At which order in the interaction does each density-matrix bound fail? Glyoxylic acid (C₂H₂O₃) with O1–H1 at 1.6 Å, (8e, 8o)

The model geometry is planar Cs, with these bond lengths in Å: C1–O1 1.32; C1–O2 1.20; C1–C2 1.53; C2–O3 1.19; O1–H1 0.97; C2–H2 1.10. Angles: O1–C1–C2 113°, O2–C1–C2 123°, O3–C2–C1 125°, H2–C2–C1 112°, H1–O1–C1 112°. Dihedrals: O1–C1–C2–O3 0°, H1–O1–C1–C2 180°. From there O1–H1 is set to 1.6 Å, the pieces moving rigidly. H is the Coulomb Hamiltonian of 8 electrons in the 8 active orbitals of a ¹A′ CASSCF/6-31G solution, with 15 inner orbitals (14 a′, 1 a″) kept full. The orbitals listed are the canonical Hartree–Fock orbitals of this H. This finite model is defined by its integrals in double precision, and its lower bounds say nothing about the continuum.

Orbitals (Cs labels; main atomic weights):
1 (a′): σ(C2–O3); O3 2p 65%, C2 2p 25%
2 (a″): π(C2–O3); O3 2p 45%, C2 2p 34%
3 (a′): σ(O1–H1); O1 2p 65%, H1 1s 33%
4 (a″): π(C1–O2); O2 2p 57%, C1 2p 18%
5 (a′): σ*(O1–H1); H1 1s 65%, O1 2p 31%
6 (a″): π*(C1–O2, C2–O3); C2 2p 30%, O3 2p 26%, C1 2p 21%
7 (a″): π*(C–O, C–C); C1 2p 37%, C2 2p 29%, O2 2p 14%
8 (a′): σ*(C2–O3); C2 2p 29%, O3 2p 23%, C2 2s 23%, non-valence 11%

The determinant Φ with occupations |22220000⟩ lies at −301.1810 hartree. E is H's lowest singlet eigenvalue, in millihartree (mEh) from there, and −E will be called the correlation energy. Now let F be Φ's Fock operator and H(λ) = F + λ(H − F), with integrals again in double precision. E(λ) is its lowest singlet eigenvalue minus ⟨Φ|H(λ)|Φ⟩. How do the lower bounds on E(λ)/λ² depend on λ?

Energy bounds are rounded outwards (lower ones down, upper ones up). The gaps and percentages that follow come from the printed numbers.

⟨H⟩ is linear in the one- and two-electron density matrices (the moments), so its minimum under conditions that every state obeys is a lower bound, here certified in interval arithmetic. The minimizing moments are called the optimum. With annihilators a, occupations n = a†a and their total N, ⟨B†B⟩ ≥ 0 for any linear combination B of monomials aa (D), a†a† (Q) or a†a (G). For aaa (T1) or a†aa (T2), the three-electron terms cancel in ⟨B†B + BB†⟩ ≥ 0. The moments are spin-invariant, and obey the sum rules ⟨X(N − 8)⟩ = ⟨XS_z⟩ = 0 for X = 1 or a†a.

The orbital energies are −938, −585, −538, −521, 86, 148, 353, 946 mEh. As λ → 0, E/λ² tends to the MP2 energy. In it, moving electrons i,j → a,b gives −c(x² + y² − xy)/Δ, with the repulsion integrals x = (i,a|j,b) and y = (i,b|j,a), the rise Δ in orbital energies, and c = 1, 2 or 4 orderings of the indices. The largest terms are:
3,3 → 5,5: (3,5|3,5) = 202, so −202²/1248 = −32.7
1,2 → 6,8: (1,6|2,8) = −15 and (1,8|2,6) = −107, so −4×(15² + 107² − 15×107)/2617 = −15.4
2,4 → 6,7: (2,6|4,7) = 76 and (2,7|4,6) = 68, so −4×(76² + 68² − 76×68)/1607 = −13.0
1,1 → 8,8: (1,8|1,8) = 199, so −199²/3768 = −10.5
1,2 → 7,8: (1,7|2,8) = 14 and (1,8|2,7) = 84, so −4×(14² + 84² − 14×84)/2822 = −8.6
2,2 → 6,6: (2,6|2,6) = 111, so −111²/1466 = −8.4
4,4 → 6,6: (4,6|4,6) = 99, so −99²/1338 = −7.3
From unrounded integrals, all terms add up to −121.14 (uncertified).

Bounds on E/λ², from above by the numerically exact full-CI state Ψ, with each gap as a share of that correlation energy. Pauli caps each spin orbital at one electron, and – was not solved. At λ = 2, the lowest state is no longer one that resembles Φ.
λ | weight of Φ | upper | D+Pauli | DQ | DG | DQG | DQG+T1 | DQG+T1+T2
1/32 | 0.99993 | −122.2287 | −116269 (95024%) | −562 (360%) | −124.168 (1.6%) | −122.850 (0.51%) | −122.2909 (0.051%) | –
1/16 | 0.99971 | −123.3461 | −58408 (47253%) | −550 (346%) | −125.325 (1.6%) | −123.995 (0.53%) | −123.4112 (0.053%) | –
1/8 | 0.9988 | −125.6618 | −29483 (23362%) | −526 (319%) | −127.74 (1.7%) | −126.381 (0.57%) | −125.7414 (0.063%) | −125.6624 (0.00048%)
1/4 | 0.9947 | −130.6509 | −15073 (11437%) | −485 (271%) | −132.96 (1.8%) | −131.570 (0.70%) | −130.7969 (0.11%) | −130.6536 (0.0021%)
1/2 | 0.9741 | −142.3919 | −7890 (5441%) | −425 (198%) | −145.42 (2.1%) | −143.974 (1.1%) | −142.809 (0.29%) | −142.4049 (0.0091%)
1 | 0.834 | −176.6360 | −4280 (2323%) | −1471 (733%) | −182.11 (3.1%) | −180.75 (2.3%) | −177.976 (0.76%) | −176.7558 (0.068%)
2 | 0.000 | −311.392 | −2476 (695%) | −1764 (466%) | −323.53 (3.9%) | −320.51 (2.9%) | −314.28 (0.93%) | −312.022 (0.20%)
−1/2 | 0.9869 | −106.4447 | −12371 (11522%) | −1061 (897%) | −108.392 (1.8%) | −107.285 (0.79%) | −106.802 (0.34%) | −106.4502 (0.0052%)
−1 | 0.959 | −95.3791 | −6995 (7234%) | −3529 (3600%) | −97.80 (2.5%) | −97.252 (2.0%) | −96.512 (1.2%) | −95.5152 (0.14%)
seconds at λ = 1 | – | – | 0.1 | 0.2 | 0.3 | 0.3 | 0.7 | 5.6

If a gap in E goes as λᵖ, then doubling λ multiplies the gap in E/λ² by 2ᵖ⁻².
conditions | λ | p
D+Pauli | 1/32 to 1/16 | 2 + log₂(58284.6539/116146.7713) = 1.0
DQ | 1/32 to 1/16 | 2 + log₂(426.6539/439.7713) = 2.0
DG | 1/32 to 1/16 | 2 + log₂(1.9789/1.9393) = 2.0
DQG | 1/32 to 1/16 | 2 + log₂(0.6489/0.6213) = 2.1
DQG+T1 | 1/32 to 1/16 | 2 + log₂(0.0651/0.0622) = 2.1
DQG+T1+T2 | 1/4 to 1/2 | 2 + log₂(0.0130/0.0027) = 4.3
To judge by these couplings: D+Pauli fails already at first order; DQ, DG, DQG and DQG+T1 get the second-order (MP2) term wrong; DQG+T1+T2 has an error that falls much faster than λ².

An eigenvalue is the least value of a condition's mean square over B with coefficients of norm 1. These are uncertified, like the moments below (– if above −10⁻⁵).
λ | 1/8 | 1/4 | 1/2 | 1 | 2 | −1/2 | −1
G at the DQ optimum | −0.020 | −0.069 | −0.26 | −3.0 | −3.0 | −0.76 | −3.0
T1 at the DQG optimum | −0.00022 | −0.0010 | −0.0052 | −0.033 | −0.16 | −0.00089 | −0.0029
T2 at the DQG optimum | −0.00049 | −0.0022 | −0.011 | −0.062 | −0.23 | −0.0016 | −0.0048

At λ = 1/4, the DQ optimum violates G, for example on orbital 5 [σ*(O1–H1)]. For B = a†₅↑a₅↓, B†B = (1−n₅↑)n₅↓ = n₅↓ − n₅↑n₅↓ has the rounded mean 0.000 in Ψ, but −0.004 in that optimum.

At λ = 1/4, the DQG optimum violates T1, for example on orbitals 3 [σ(O1–H1)], 4 [π(C1–O2)] and 5 [σ*(O1–H1)]. Take B₁ = a₄↑a₃↓a₃↑ and B₂ = a₅↓a₅↑a₄↑ (braces are anticommutators).
rounded mean of | Ψ | DQG
{B₁†, B₁} = n₃↑n₃↓n₄↑ + (1−n₃↑)(1−n₃↓)(1−n₄↑) = 1 − n₃↑ − n₃↓ − n₄↑ + n₃↑n₃↓ + n₃↑n₄↑ + n₃↓n₄↑ | 0.9966 | 0.9987
{B₂†, B₂} = n₄↑n₅↑n₅↓ + (1−n₄↑)(1−n₅↑)(1−n₅↓) | 0.0033 | 0.0012
{B₁†, B₂} = [n₄↑ + (1−n₄↑)]a†₃↑a†₃↓a₅↓a₅↑ = a†₃↑a†₃↓a₅↓a₅↑ | −0.0460 | −0.0460
In the last column the cross term's size exceeds the Cauchy–Schwarz limit √(0.9987×0.0012) = 0.0346. For B = B₁ + 16B₂, ⟨B†B + BB†⟩ = 0.9987 + 256×0.0012 − 32×0.0460 = −0.1661, against 0.3694 in Ψ.

At λ = 2, the DQ optimum violates G, for example on orbitals 1 [σ(C2–O3)], 5 [σ*(O1–H1)] and 8 [σ*(C2–O3)]. Take B₁ = a†₁↑a₅↑ and B₂ = a†₈↑a₅↑.
rounded mean of | Ψ | DQ
B₁†B₁ = (1−n₁↑)n₅↑ = n₅↑ − n₁↑n₅↑ | 0.040 | 0.121
B₂†B₂ = n₅↑(1−n₈↑) = n₅↑ − n₅↑n₈↑ | 0.467 | −0.098
B₁†B₂ = −n₅↑a†₈↑a₁↑ | −0.014 | −0.476
The last column's −0.098 for B₂ is already impossible, and the cross term makes it worse. For B = B₁ + B₂, ⟨B†B⟩ = 0.121 − 0.098 − 2×0.476 = −0.929, against 0.479 in Ψ.

At λ = 2, the DQG optimum violates T1, for example on orbitals 3 [σ(O1–H1)], 5 [σ*(O1–H1)], 6 [π*(C1–O2, C2–O3)] and 7 [π*(C–O, C–C)]. Take B₁ = a₇↓a₅↑a₃↑ and B₂ = a₆↑a₃↓a₃↑.
rounded mean of | Ψ | DQG
{B₁†, B₁} = n₃↑n₅↑n₇↓ + (1−n₃↑)(1−n₅↑)(1−n₇↓) = 1 − n₃↑ − n₅↑ − n₇↓ + n₃↑n₅↑ + n₃↑n₇↓ + n₅↑n₇↓ | 0.434 | 0.387
{B₂†, B₂} = n₃↑n₃↓n₆↑ + (1−n₃↑)(1−n₃↓)(1−n₆↑) | 0.005 | −0.002
{B₁†, B₂} = [n₃↑ + (1−n₃↑)]a†₅↑a†₇↓a₆↑a₃↓ = a†₅↑a†₇↓a₆↑a₃↓ | 0.032 | 0.127
The last column's −0.002 for B₂ is already impossible, and the cross term makes it worse. For B = B₁ − 2B₂, ⟨B†B + BB†⟩ = 0.387 − 4×0.002 − 4×0.127 = −0.129, against 0.326 in Ψ.

At λ = −1, the DG optimum violates Q, for example on orbitals 1 [σ(C2–O3)] and 3 [σ(O1–H1)]. Take B₁ = a†₃↑a†₃↓ and B₂ = a†₁↑a†₁↓.
rounded mean of | Ψ | DG
B₁†B₁ = (1−n₃↑)(1−n₃↓) = 1 − n₃↑ − n₃↓ + n₃↑n₃↓ | 0.0119 | 0.0117
B₂†B₂ = (1−n₁↑)(1−n₁↓) = 1 − n₁↑ − n₁↓ + n₁↑n₁↓ | 0.0022 | 0.0024
B₁†B₂ = a₃↓a₃↑a†₁↑a†₁↓ = a†₁↑a†₁↓a₃↓a₃↑ | 0.0000 | 0.0084
In the last column the cross term's size exceeds the Cauchy–Schwarz limit √(0.0117×0.0024) = 0.0053. For B = B₁ − 2B₂, ⟨B†B⟩ = 0.0117 + 4×0.0024 − 4×0.0084 = −0.0123, against 0.0207 in Ψ.

The DQ gap is 236 times the DG gap with repulsion (λ = 1), and 1418 times it with attraction (λ = −1).